Density-matrix bounds for HSCl⁺ as the S–H bond stretches, (5e, 5o)

The model geometry is Cs, with these bond lengths in Å: S–Cl 1.95; S–H 1.37. Angle: H–S–Cl 98°. From there S–H is set to r = 1.2, 1.37, 1.6, 2, 2.3, 2.7 and 3.4 Å, the pieces moving rigidly. At each point H is the Coulomb Hamiltonian of 5 electrons in the 5 natural orbitals of a ²A″ CASSCF/cc-pVDZ solution, with 14 inner orbitals (11 a′, 3 a″) kept full. This finite model is defined by its integrals in double precision, and its lower bounds say nothing about the continuum.

Orbitals at 1.37 Å (Cs labels; main atomic weights):
1 (a′): σ(S–H); S 3p 56%, H 1s 35%
2 (a′): σ(S–Cl); Cl 3p 52%, S 3p 39%
3 (a″): π*(S–Cl); S 3p 86%, Cl 3p 14%
4 (a′): σ*(S–Cl); Cl 3p 41%, S 3p 36%
5 (a′): σ*(S–H); H 1s 52%, S 3p 36%

E(r) is H's lowest doublet eigenvalue, in millihartree (mEh) from −857.255 hartree. The correlation energy will mean its depth below Φ, the high-spin determinant of these orbitals with most weight in that state. How do the lower bounds hold up along this path, and what do they prove about its shape?

Energy bounds are rounded outwards (lower ones down, upper ones up). The gaps and percentages that follow come from the printed numbers, and are rounded up where marked ≤.

⟨H⟩ is linear in the one- and two-electron density matrices (the moments), so its minimum under conditions that every state obeys is a lower bound, here certified in interval arithmetic. The minimizing moments are called the optimum. With annihilators a, occupations n = a†a and their total N, ⟨B†B⟩ ≥ 0 for any linear combination B of monomials aa (D), a†a† (Q) or a†a (G). For aaa (T1) or a†aa (T2), the three-electron terms cancel in ⟨B†B + BB†⟩ ≥ 0. With S_z = S = 1/2, the sum rules are ⟨X(N↑ − 3)⟩ = ⟨X(N↓ − 2)⟩ = ⟨XS₊⟩ = 0 for X = 1 or a†a.

Full CI gives the trial state Ψ (²A″), which is numerically exact, so the gaps below are the lower bounds' own slack.
r | natural occupations | weight of Φ | correlation energy | E ≤
1.2 Å | 1.99 1.97 1.00 0.03 0.01 | 0.98 | 30.6 | −15.160
1.37 Å | 1.98 1.97 1.00 0.03 0.02 | 0.97 | 34.9 | −34.954
1.6 Å | 1.97 1.95 1.00 0.05 0.03 | 0.96 | 42.4 | −21.547
2 Å | 1.97 1.85 1.00 0.15 0.03 | 0.90 | 61.8 | 23.754
2.3 Å | 1.97 1.71 1.00 0.29 0.03 | 0.82 | 83.7 | 49.414
2.7 Å | 1.97 1.45 1.00 0.55 0.03 | 0.65 | 122 | 66.672
3.4 Å | 1.97 1.16 1.00 0.84 0.03 | 0.45 | 185 | 74.146
At 3.4 Å, Φ is a poor reference. It may lie well above the Hartree–Fock determinant, which would make the relative gaps there look smaller.

Lower bounds, with each gap as a share of the correlation energy:
r | DQ | DQG | DQG+T1 | DQG+T1+T2
1.2 Å | −37.0 (71%) | −16.022 (2.8%) | −15.180 (0.065%) | −15.161 (≤ 0.0033%)
1.37 Å | −64.0 (83%) | −35.900 (2.7%) | −34.988 (0.097%) | −34.957 (0.0086%)
1.6 Å | −58.3 (87%) | −22.645 (2.6%) | −21.605 (0.14%) | −21.555 (0.019%)
2 Å | −17.5 (67%) | 22.309 (2.3%) | 23.655 (0.16%) | 23.737 (0.028%)
2.3 Å | 8.8 (49%) | 47.758 (2.0%) | 49.308 (0.13%) | 49.398 (0.019%)
2.7 Å | 27.1 (32%) | 65.120 (1.3%) | 66.590 (0.067%) | 66.661 (0.0090%)
3.4 Å | 32.0 (23%) | 73.115 (0.56%) | 74.091 (0.030%) | 74.143 (0.0016%)
mean seconds | 0.04 | 0.07 | 0.1 | 0.5

Next is the DQG optimum, uncertified. An eigenvalue is the least value of a condition's mean square over B with coefficients of norm 1 (– if above −10⁻⁵).
r | DQG gap | largest difference from Ψ's occupations | T1 eigenvalue | T2 eigenvalue | gap closed by T1
1.2 Å | 0.862 | 0.0008 | −0.0014 | −0.0023 | 98%
1.37 Å | 0.946 | 0.0015 | −0.0019 | −0.0030 | 96%
1.6 Å | 1.098 | 0.0018 | −0.0025 | −0.0042 | 95%
2 Å | 1.445 | 0.0025 | −0.0048 | −0.0075 | 93%
2.3 Å | 1.656 | 0.0031 | −0.0064 | −0.0098 | 94%
2.7 Å | 1.552 | 0.0063 | −0.0074 | −0.011 | 95%
3.4 Å | 1.031 | 0.013 | −0.0099 | −0.013 | 95%

At 1.37 Å, Ψ has the leading weights |22100⟩ 0.971, |20120⟩ 0.011, |02102⟩ 0.0076 (digits are occupations of that point's natural orbitals, in order). The DQG optimum violates T1, for example on orbitals 1 [σ(S–H)], 2 [σ(S–Cl)], 4 [σ*(S–Cl)] and 5 [σ*(S–H)]. Take B₁ = a₅↑a₂↓a₂↑, B₂ = a₅↑a₁↓a₁↑ and B₃ = a₄↑a₂↑a₁↓ (braces are anticommutators).
rounded mean of | Ψ | DQG
{B₁†, B₁} = n₂↑n₂↓n₅↑ + (1−n₂↑)(1−n₂↓)(1−n₅↑) = 1 − n₂↑ − n₂↓ − n₅↑ + n₂↑n₂↓ + n₂↑n₅↑ + n₂↓n₅↑ | 0.0216 | 0.0207
{B₂†, B₂} = n₁↑n₁↓n₅↑ + (1−n₁↑)(1−n₁↓)(1−n₅↑) | 0.0025 | 0.0029
{B₃†, B₃} = n₁↓n₂↑n₄↑ + (1−n₁↓)(1−n₂↑)(1−n₄↑) | 0.0024 | 0.0014
{B₁†, B₂} = [n₅↑ + (1−n₅↑)]a†₂↑a†₂↓a₁↓a₁↑ = a†₂↑a†₂↓a₁↓a₁↑ | 0.0024 | 0.0044
{B₁†, B₃} = −[n₂↑ + (1−n₂↑)]a†₂↓a†₅↑a₄↑a₁↓ = −a†₂↓a†₅↑a₄↑a₁↓ | −0.0015 | −0.0030
{B₂†, B₃} = −[n₁↓ + (1−n₁↓)]a†₁↑a†₅↑a₄↑a₂↑ = −a†₁↑a†₅↑a₄↑a₂↑ | 0.0018 | 0.0019
For B = B₁ − 2B₂ + 2B₃, the last column gives ⟨B†B + BB†⟩ = 0.0207 + 4×0.0029 + 4×0.0014 − 4×0.0044 − 4×0.0030 − 8×0.0019 = −0.0069, against 0.0112 in Ψ. Alone, this 3×3 block gives E ≥ −35.699, closing 21% of the gap.

That optimum also violates T2, for example on orbitals 1 [σ(S–H)], 2 [σ(S–Cl)], 4 [σ*(S–Cl)] and 5 [σ*(S–H)]. Take B₁ = a†₁↓a₅↑a₂↑, B₂ = a†₂↓a₅↑a₁↑ and B₃ = a†₂↓a₄↑a₂↑.
rounded mean of | Ψ | DQG
{B₁†, B₁} = (1−n₁↓)n₂↑n₅↑ + n₁↓(1−n₂↑)(1−n₅↑) = n₁↓ − n₁↓n₂↑ − n₁↓n₅↑ + n₂↑n₅↑ | 0.02155 | 0.02079
{B₂†, B₂} = n₁↑(1−n₂↓)n₅↑ + (1−n₁↑)n₂↓(1−n₅↑) | 0.00253 | 0.00310
{B₃†, B₃} = n₂↑(1−n₂↓)n₄↑ + (1−n₂↑)n₂↓(1−n₄↑) | 0.00236 | 0.00190
{B₁†, B₂} = −[n₅↑ + (1−n₅↑)]a†₂↑a†₂↓a₁↓a₁↑ = −a†₂↑a†₂↓a₁↓a₁↑ | −0.00235 | −0.00439
{B₁†, B₃} = −[n₂↑ + (1−n₂↑)]a†₂↓a†₅↑a₄↑a₁↓ = −a†₂↓a†₅↑a₄↑a₁↓ | −0.00151 | −0.00299
{B₂†, B₃} = [(1−n₂↓) + n₂↓]a†₁↑a†₅↑a₄↑a₂↑ = a†₁↑a†₅↑a₄↑a₂↑ | −0.00177 | −0.00191
For B = B₁ + 2B₂ + 2B₃, the last column gives ⟨B†B + BB†⟩ = 0.02079 + 4×0.00310 + 4×0.00190 − 4×0.00439 − 4×0.00299 − 8×0.00191 = −0.00401, against 0.01151 in Ψ. Alone, this 3×3 block gives E ≥ −35.840, closing 6.3% of the gap.

At 2.3 Å, where the DQG gap is largest in mEh, Ψ has the leading weights |22100⟩ 0.817, |20120⟩ 0.122, |21110⟩ 0.042. The DQG optimum violates T1, for example on orbitals 1 [σ(S–Cl)], 2 [σ(S–H)], 4 [σ*(S–H)] and 5 [σ*(S–Cl)]. Take B₁ = a₅↓a₄↑a₁↓ and B₂ = a₅↑a₂↓a₁↓.
rounded mean of | Ψ | DQG
{B₁†, B₁} = n₁↓n₄↑n₅↓ + (1−n₁↓)(1−n₄↑)(1−n₅↓) = 1 − n₁↓ − n₄↑ − n₅↓ + n₁↓n₄↑ + n₁↓n₅↓ + n₄↑n₅↓ | 0.0019 | 0.0003
{B₂†, B₂} = n₁↓n₂↓n₅↑ + (1−n₁↓)(1−n₂↓)(1−n₅↑) | 0.0002 | 0.0002
{B₁†, B₂} = [n₁↓ + (1−n₁↓)]a†₄↑a†₅↓a₅↑a₂↓ = a†₄↑a†₅↓a₅↑a₂↓ | 0.0002 | 0.0028
In the last column the cross term's size exceeds the Cauchy–Schwarz limit √(0.0003×0.0002) = 0.0002. For B = B₁ − B₂, ⟨B†B + BB†⟩ = 0.0003 + 0.0002 − 2×0.0028 = −0.0051, against 0.0017 in Ψ. Alone, this 2×2 block gives E ≥ 47.801, closing 2.6% of the gap.

That optimum also violates T2, for example on orbitals 1 [σ(S–Cl)], 2 [σ(S–H)], 4 [σ*(S–H)] and 5 [σ*(S–Cl)]. Take B₁ = a†₂↓a₅↓a₁↑ and B₂ = a†₄↑a₅↑a₁↑.
rounded mean of | Ψ | DQG
{B₁†, B₁} = n₁↑(1−n₂↓)n₅↓ + (1−n₁↑)n₂↓(1−n₅↓) = n₂↓ − n₁↑n₂↓ + n₁↑n₅↓ − n₂↓n₅↓ | 0.0003 | 0.0004
{B₂†, B₂} = n₁↑(1−n₄↑)n₅↑ + (1−n₁↑)n₄↑(1−n₅↑) | 0.0019 | 0.0002
{B₁†, B₂} = −[n₁↑ + (1−n₁↑)]a†₄↑a†₅↓a₅↑a₂↓ = −a†₄↑a†₅↓a₅↑a₂↓ | −0.0002 | −0.0028
In the last column the cross term's size exceeds the Cauchy–Schwarz limit √(0.0004×0.0002) = 0.0003. For B = B₁ + B₂, ⟨B†B + BB†⟩ = 0.0004 + 0.0002 − 2×0.0028 = −0.0050, against 0.0018 in Ψ. Alone, this 2×2 block gives E ≥ 47.800, closing 2.5% of the gap.

At 3.4 Å, Ψ has the leading weights |22100⟩ 0.454, |20120⟩ 0.301, |21110⟩ 0.225. The DQG optimum violates T1, for example on orbitals 1 [σ(S–Cl)], 2 [σ(S–H)], 4 [σ*(S–H)] and 5 [σ*(S–Cl)]. Take B₁ = a₅↑a₂↓a₁↑ and B₂ = a₅↑a₄↑a₁↓.
rounded mean of | Ψ | DQG
{B₁†, B₁} = n₁↑n₂↓n₅↑ + (1−n₁↑)(1−n₂↓)(1−n₅↑) = 1 − n₁↑ − n₂↓ − n₅↑ + n₁↑n₂↓ + n₁↑n₅↑ + n₂↓n₅↑ | 0.002 | 0.001
{B₂†, B₂} = n₁↓n₄↑n₅↑ + (1−n₁↓)(1−n₄↑)(1−n₅↑) | 0.001 | 0.000
{B₁†, B₂} = [n₅↑ + (1−n₅↑)]a†₁↑a†₂↓a₄↑a₁↓ = a†₁↑a†₂↓a₄↑a₁↓ | 0.000 | −0.006
In the last column B₂ has a mean square of about zero, which by Cauchy–Schwarz leaves no room for such a cross term. For B = B₁ + B₂, ⟨B†B + BB†⟩ = 0.001 + 0.000 − 2×0.006 = −0.011, against 0.003 in Ψ. Alone, this 2×2 block gives E ≥ 73.191, closing 7.4% of the gap.

One point's lower bound and another's upper bound enclose E(3.4 Å) − E(1.37 Å), which the trial energies put at 109.1.
conditions | at least | at most | width over that
DQG | 73.115 − (−34.954) = 108.069 | 74.146 − (−35.900) = 110.046 | 1.8%
DQG+T1 | 74.091 − (−34.954) = 109.045 | 74.146 − (−34.988) = 109.134 | 0.082%
DQG+T1+T2 | 74.143 − (−34.954) = 109.097 | 74.146 − (−34.957) = 109.103 | 0.0055%
DQG proves that 1.37 Å is the lowest of these points in this orbital space, whereas DQ cannot rule out 1.2 Å or 1.6 Å.